Is the CCSD density matrix that of any state? 2-chlorobutadiene (C₄H₅Cl) with C2–C3 at 2.1 Å, (10e, 9o)

The model geometry is planar Cs, with these bond lengths in Å: C1–C2 1.33; C2–C3 1.45; C3–Cl 1.74; C3–C4 1.33; C1–H1 1.08; C1–H2 1.08; C2–H3 1.08; C4–H4 1.07; C4–H5 1.08. Angles: C3–C2–C1 126°, C4–C3–C2 124°, Cl–C3–C2 117°, H3–C2–C1 121°, H1–C1–C2 121°, H2–C1–C2 122°, H4–C4–C3 122°, H5–C4–C3 121°. Dihedrals: C4–C3–C2–C1 180°, C3–C2–C1–H1 180°, H4–C4–C3–C2 180°. From there C2–C3 is set to 2.1 Å, the pieces moving rigidly. H is the Coulomb Hamiltonian of 10 electrons in the 9 natural orbitals of a ¹A′ CASSCF/6-31G solution, with 18 inner orbitals (17 a′, 1 a″) kept full. This finite model is defined by its integrals in double precision, and its lower bounds say nothing about the continuum.

Orbitals (Cs labels; main atomic weights):
1 (a″): Cl 3pπ
2 (a′): σ(C2–H3); H3 1s 43%, C2 2p 36%
3 (a″): π(C–C); C2 2p 35%, C1 2p 30%, C3 2p 19%
4 (a′): σ(C2–C3); C3 2p 37%, C2 2p 36%
5 (a″): π(C1–C2, C3–C4); C4 2p 35%, C3 2p 29%, C1 2p 20%
6 (a″): π*(C1–C2, C3–C4); C4 2p 33%, C3 2p 28%, C1 2p 21%
7 (a′): σ*(C2–C3); C2 2p 37%, C3 2p 28%, C3 2s 14%
8 (a″): π*(C–C); C2 2p 34%, C1 2p 29%, C3 2p 21%
9 (a′): σ*(C2–H3); H3 1s 55%, C2 2p 30%

The determinant Φ with occupations |222220000⟩ lies at −613.6281 hartree. E is H's lowest singlet eigenvalue, in millihartree (mEh) from there, and −E will be called the correlation energy. Which positivity conditions do the CCSD moments break, and does that take the CCSD energy below E?

Energy bounds are rounded outwards (lower ones down, upper ones up), and the Hartree–Fock, MP2, CCSD and CCSD(T) energies towards E. The bounds' gaps, and the percentages that follow, come from the printed numbers.

⟨H⟩ is linear in the one- and two-electron density matrices (the moments), so its minimum under conditions that every state obeys is a lower bound, here certified in interval arithmetic. The minimizing moments are called the optimum. With annihilators a, occupations n = a†a and their total N, ⟨B†B⟩ ≥ 0 for any linear combination B of monomials aa (D), a†a† (Q) or a†a (G). For aaa (T1) or a†aa (T2), the three-electron terms cancel in ⟨B†B + BB†⟩ ≥ 0. The moments are spin-invariant, and obey the sum rules ⟨X(N − 10)⟩ = ⟨XS_z⟩ = 0 for X = 1 or a†a.

Full CI (2,676 ¹A′ functions) gives a state Ψ with the leading weights |222220000⟩ 0.848, |222020200⟩ 0.037, |221211010⟩ 0.034, |222202000⟩ 0.016, |220220020⟩ 0.0091, |220222000⟩ 0.0084. Ψ proves E ≤ −132.567 and is numerically exact, so a lower bound's gap to that is its own slack. MP2, CCSD (iterated from the CISD amplitudes) and CCSD(T) are floating-point values for the same H, on the restricted Hartree–Fock solution that Φ relaxes to. Its HOMO–LUMO gap is 0.56 hartree. In mEh from Φ, it lies at −0.209, MP2 at −82.504, CCSD at −131.920 and CCSD(T) at −132.366.

The CCSD moments are symmetrized matrix elements between its left (Λ) and right states. They obey the sum rules and give its energy, but since the two states differ, squares need not be positive. Like the optima, they are uncertified. In this selection, n with no arrow counts both spins, and S is an orbital's spin.
rounded mean of | Ψ | CCSD | DQG+T1+T2 | DQG
n₁ | 2.000 | 2.000 | 2.000 | 2.000
n₂ | 1.979 | 1.979 | 1.978 | 1.974
n₃ | 1.906 | 1.906 | 1.905 | 1.900
n₄ | 1.901 | 1.901 | 1.899 | 1.891
n₅ | 1.894 | 1.895 | 1.893 | 1.881
n₆ | 0.108 | 0.107 | 0.109 | 0.120
n₇ | 0.100 | 0.100 | 0.102 | 0.112
n₈ | 0.093 | 0.093 | 0.094 | 0.099
n₉ | 0.020 | 0.019 | 0.020 | 0.024
a†₇↑a†₇↓a₄↓a₄↑ | −0.197 | −0.197 | −0.197 | −0.209
a†₆↑a†₆↓a₅↓a₅↑ | −0.130 | −0.131 | −0.131 | −0.150
a†₈↑a†₈↓a₃↓a₃↑ | −0.101 | −0.103 | −0.100 | −0.096
S₆·S₈ | −0.030 | −0.031 | −0.030 | −0.026
S₃·S₅ | −0.029 | −0.030 | −0.029 | −0.026

An eigenvalue is the least value of a condition's mean square over B with coefficients of norm 1. For the CCSD moments:
condition | eigenvalue | its operator B
D | −0.00042 | 0.77 a₇↓a₇↑ − 0.46 a₈↓a₈↑ − 0.35 a₆↓a₆↑ + 0.16 a₄↓a₄↑ + 0.10 a₉↓a₇↑ + …
Q | −0.00046 | 0.76 a†₄↑a†₄↓ − 0.48 a†₃↑a†₃↓ − 0.34 a†₅↑a†₅↓ + 0.15 a†₇↑a†₇↓ + 0.10 a†₂↑a†₄↓ + …
G | −0.00079 | 0.44 a†₄↑a₇↑ + 0.44 a†₄↓a₇↓ − 0.41 a†₃↑a₈↑ − 0.41 a†₃↓a₈↓ − 0.35 a†₅↑a₆↑ + …
T1 | −0.00039 | 0.74 a₇↓a₇↑a₁↑ − 0.46 a₈↓a₈↑a₁↑ − 0.36 a₆↓a₆↑a₁↑ − 0.16 a₈↓a₆↑a₁↑ + 0.16 a₈↑a₆↓a₁↑ + …
T2 | −0.00089 | 0.34 n₆↓a₅↑ + 0.30 n₆↑a₅↑ + 0.29 n₈↑a₅↑ + 0.26 n₈↓a₅↑ − 0.23 n₅↓a₅↑ + …

CCSD violates D, for example on orbitals 2 [σ(C2–H3)], 4 [σ(C2–C3)] and 7 [σ*(C2–C3)]. Take B₁ = a₂↓a₂↑, B₂ = a₄↓a₄↑ and B₃ = a₇↓a₇↑.
rounded mean of | Ψ | CCSD
B₁†B₁ = n₂↑n₂↓ | 0.98682 | 0.98712
B₂†B₂ = n₄↑n₄↓ | 0.94232 | 0.94223
B₃†B₃ = n₇↑n₇↓ | 0.04175 | 0.04107
B₁†B₂ = a†₂↑a†₂↓a₄↓a₄↑ | 0.00286 | 0.00285
B₁†B₃ = a†₂↑a†₂↓a₇↓a₇↑ | −0.01293 | −0.01281
B₂†B₃ = a†₄↑a†₄↓a₇↓a₇↑ | −0.19689 | −0.19667
For B = B₁ + 11B₂ + 52B₃, the last column gives ⟨B†B⟩ = 0.98712 + 121×0.94223 + 2704×0.04107 + 22×0.00285 − 104×0.01281 − 1144×0.19667 = −0.20979, against 1.37558 in Ψ.

CCSD violates Q, for example on orbitals 4 [σ(C2–C3)], 5 [π(C1–C2, C3–C4)], 6 [π*(C1–C2, C3–C4)] and 7 [σ*(C2–C3)]. Take B₁ = a†₆↑a†₇↓, B₂ = a†₆↓a†₇↑ and B₃ = a†₄↑a†₅↓.
rounded mean of | Ψ | CCSD
B₁†B₁ = (1−n₆↑)(1−n₇↓) = 1 − n₆↑ − n₇↓ + n₆↑n₇↓ | 0.90205 | 0.90029
B₂†B₂ = (1−n₆↓)(1−n₇↑) = 1 − n₆↓ − n₇↑ + n₆↓n₇↑ | 0.90205 | 0.90029
B₃†B₃ = (1−n₄↑)(1−n₅↓) = 1 − n₄↑ − n₅↓ + n₄↑n₅↓ | 0.00581 | 0.00358
B₁†B₂ = a₇↓a₆↑a†₆↓a†₇↑ = a†₆↓a†₇↑a₇↓a₆↑ | −0.00331 | −0.00362
B₁†B₃ = a₇↓a₆↑a†₄↑a†₅↓ = a†₄↑a†₅↓a₇↓a₆↑ | −0.04288 | −0.04463
B₂†B₃ = a₇↑a₆↓a†₄↑a†₅↓ = a†₄↑a†₅↓a₇↑a₆↓ | 0.03665 | 0.03705
For B = B₁ − B₂ + 21B₃, the last column gives ⟨B†B⟩ = 0.90029 + 0.90029 + 441×0.00358 + 2×0.00362 − 42×0.04463 − 42×0.03705 = −0.04396, against 1.03267 in Ψ.

CCSD violates G, for example on orbitals 4 [σ(C2–C3)], 5 [π(C1–C2, C3–C4)], 6 [π*(C1–C2, C3–C4)] and 7 [σ*(C2–C3)]. Take B₁ = a†₇↑a₅↓, B₂ = a†₄↑a₆↓ and B₃ = a†₅↑a₇↓.
rounded mean of | Ψ | CCSD
B₁†B₁ = n₅↓(1−n₇↑) = n₅↓ − n₅↓n₇↑ | 0.900983 | 0.898980
B₂†B₂ = (1−n₄↑)n₆↓ = n₆↓ − n₄↑n₆↓ | 0.004145 | 0.001628
B₃†B₃ = (1−n₅↑)n₇↓ = n₇↓ − n₅↑n₇↓ | 0.004062 | 0.001569
B₁†B₂ = a†₅↓a₇↑a†₄↑a₆↓ = a†₄↑a†₅↓a₇↑a₆↓ | 0.036654 | 0.037053
B₁†B₃ = a†₅↓a₇↑a†₅↑a₇↓ = −a†₅↑a†₅↓a₇↓a₇↑ | 0.006631 | 0.006540
B₂†B₃ = a†₆↓a₄↑a†₅↑a₇↓ = −a†₅↑a†₆↓a₇↓a₄↑ | 0.000714 | 0.000731
For B = B₁ − 24B₂ + 7B₃, the last column gives ⟨B†B⟩ = 0.898980 + 576×0.001628 + 49×0.001569 − 48×0.037053 + 14×0.006540 − 336×0.000731 = −0.019011, against 1.581079 in Ψ.

CCSD violates T1, for example on orbitals 1 [Cl 3pπ], 2 [σ(C2–H3)], 4 [σ(C2–C3)] and 7 [σ*(C2–C3)]. Take B₁ = a₂↓a₂↑a₁↑, B₂ = a₄↓a₄↑a₁↑ and B₃ = a₇↓a₇↑a₁↑ (braces are anticommutators).
rounded mean of | Ψ | CCSD
{B₁†, B₁} = n₁↑n₂↑n₂↓ + (1−n₁↑)(1−n₂↑)(1−n₂↓) = 1 − n₁↑ − n₂↑ − n₂↓ + n₁↑n₂↑ + n₁↑n₂↓ + n₂↑n₂↓ | 0.98666 | 0.98698
{B₂†, B₂} = n₁↑n₄↑n₄↓ + (1−n₁↑)(1−n₄↑)(1−n₄↓) | 0.94225 | 0.94216
{B₃†, B₃} = n₁↑n₇↑n₇↓ + (1−n₁↑)(1−n₇↑)(1−n₇↓) | 0.04180 | 0.04112
{B₁†, B₂} = [n₁↑ + (1−n₁↑)]a†₂↑a†₂↓a₄↓a₄↑ = a†₂↑a†₂↓a₄↓a₄↑ | 0.00286 | 0.00285
{B₁†, B₃} = [n₁↑ + (1−n₁↑)]a†₂↑a†₂↓a₇↓a₇↑ = a†₂↑a†₂↓a₇↓a₇↑ | −0.01293 | −0.01281
{B₂†, B₃} = [n₁↑ + (1−n₁↑)]a†₄↑a†₄↓a₇↓a₇↑ = a†₄↑a†₄↓a₇↓a₇↑ | −0.19689 | −0.19667
For B = B₁ + 12B₂ + 57B₃, the last column gives ⟨B†B + BB†⟩ = 0.98698 + 144×0.94216 + 3249×0.04112 + 24×0.00285 − 114×0.01281 − 1368×0.19667 = −0.17960, against 1.72796 in Ψ.

CCSD violates T2, for example on orbitals 1 [Cl 3pπ], 4 [σ(C2–C3)], 5 [π(C1–C2, C3–C4)], 6 [π*(C1–C2, C3–C4)] and 7 [σ*(C2–C3)]. Take B₁ = a†₁↓a₇↑a₆↓, B₂ = a†₁↓a₇↓a₆↑, B₃ = a†₁↓a₅↑a₄↓ and B₄ = a†₁↓a₅↓a₄↑.
rounded mean of | Ψ | CCSD
{B₁†, B₁} = (1−n₁↓)n₆↓n₇↑ + n₁↓(1−n₆↓)(1−n₇↑) = n₁↓ − n₁↓n₆↓ − n₁↓n₇↑ + n₆↓n₇↑ | 0.90205 | 0.90028
{B₂†, B₂} = (1−n₁↓)n₆↑n₇↓ + n₁↓(1−n₆↑)(1−n₇↓) | 0.90197 | 0.90021
{B₃†, B₃} = (1−n₁↓)n₄↓n₅↑ + n₁↓(1−n₄↓)(1−n₅↑) | 0.00591 | 0.00367
{B₄†, B₄} = (1−n₁↓)n₄↑n₅↓ + n₁↓(1−n₄↑)(1−n₅↓) | 0.00590 | 0.00366
{B₁†, B₂} = [(1−n₁↓) + n₁↓]a†₆↓a†₇↑a₇↓a₆↑ = a†₆↓a†₇↑a₇↓a₆↑ | −0.00331 | −0.00362
{B₁†, B₃} = [(1−n₁↓) + n₁↓]a†₆↓a†₇↑a₅↑a₄↓ = a†₆↓a†₇↑a₅↑a₄↓ | −0.04288 | −0.04463
{B₁†, B₄} = [(1−n₁↓) + n₁↓]a†₆↓a†₇↑a₅↓a₄↑ = a†₆↓a†₇↑a₅↓a₄↑ | 0.03665 | 0.03705
{B₂†, B₃} = [(1−n₁↓) + n₁↓]a†₆↑a†₇↓a₅↑a₄↓ = a†₆↑a†₇↓a₅↑a₄↓ | 0.03665 | 0.03705
{B₂†, B₄} = [(1−n₁↓) + n₁↓]a†₆↑a†₇↓a₅↓a₄↑ = a†₆↑a†₇↓a₅↓a₄↑ | −0.04288 | −0.04463
{B₃†, B₄} = [(1−n₁↓) + n₁↓]a†₄↓a†₅↑a₅↓a₄↑ = a†₄↓a†₅↑a₅↓a₄↑ | −0.00319 | −0.00351
For B = B₁ − B₂ + 11B₃ − 11B₄, the last column gives ⟨B†B + BB†⟩ = 0.90028 + 0.90021 + 121×0.00367 + 121×0.00366 + 2×0.00362 − 22×0.04463 − 22×0.03705 − 22×0.03705 − 22×0.04463 + 242×0.00351 = −0.04984, against 0.51231 in Ψ.

The lower bounds L are:
conditions | L | gap over −E | seconds
DQ | −1107.800 | 736% | 0.3
DQG | −145.285 | 9.6% | 0.5
DQG+T1 | −136.315 | 2.8% | 1.2
DQG+T1+T2 | −133.131 | 0.43% | 12
Each comes with an identity ⟨H⟩ − L = a sum of squares, which holds for any moments that obey the sum rules. Split by condition, the certificates found give, in mEh:
certificate | moments | D | Q | G | T1 | T2 | rounding | ⟨H⟩ − L
DQ | Ψ | 184.595 | 790.636 | – | – | – | 0.002 | 975.233
DQ | CCSD | 185.120 | 790.760 | – | – | – | 0.000 | 975.880
DQG | Ψ | 1.137 | 2.067 | 9.512 | – | – | 0.002 | 12.718
DQG | CCSD | 0.988 | 2.111 | 10.266 | – | – | 0.000 | 13.365
DQG+T1 | Ψ | 0.120 | 0.119 | 1.874 | 1.634 | – | 0.001 | 3.748
DQG+T1 | CCSD | 0.114 | 0.035 | 2.614 | 1.632 | – | 0.000 | 4.395
DQG+T1+T2 | Ψ | 0.010 | 0.013 | 0.164 | 0.009 | 0.366 | 0.002 | 0.564
DQG+T1+T2 | CCSD | 0.011 | −0.003 | 0.374 | 0.011 | 0.819 | −0.001 | 1.211

CCSD is at least 0.647 mEh above E (about 0.49% of −E), although no state has its moments. CCSD(T) is at least 0.201 mEh above E (about 0.15% of −E). MP2 is at least 50.063 mEh above E (about 38% of −E).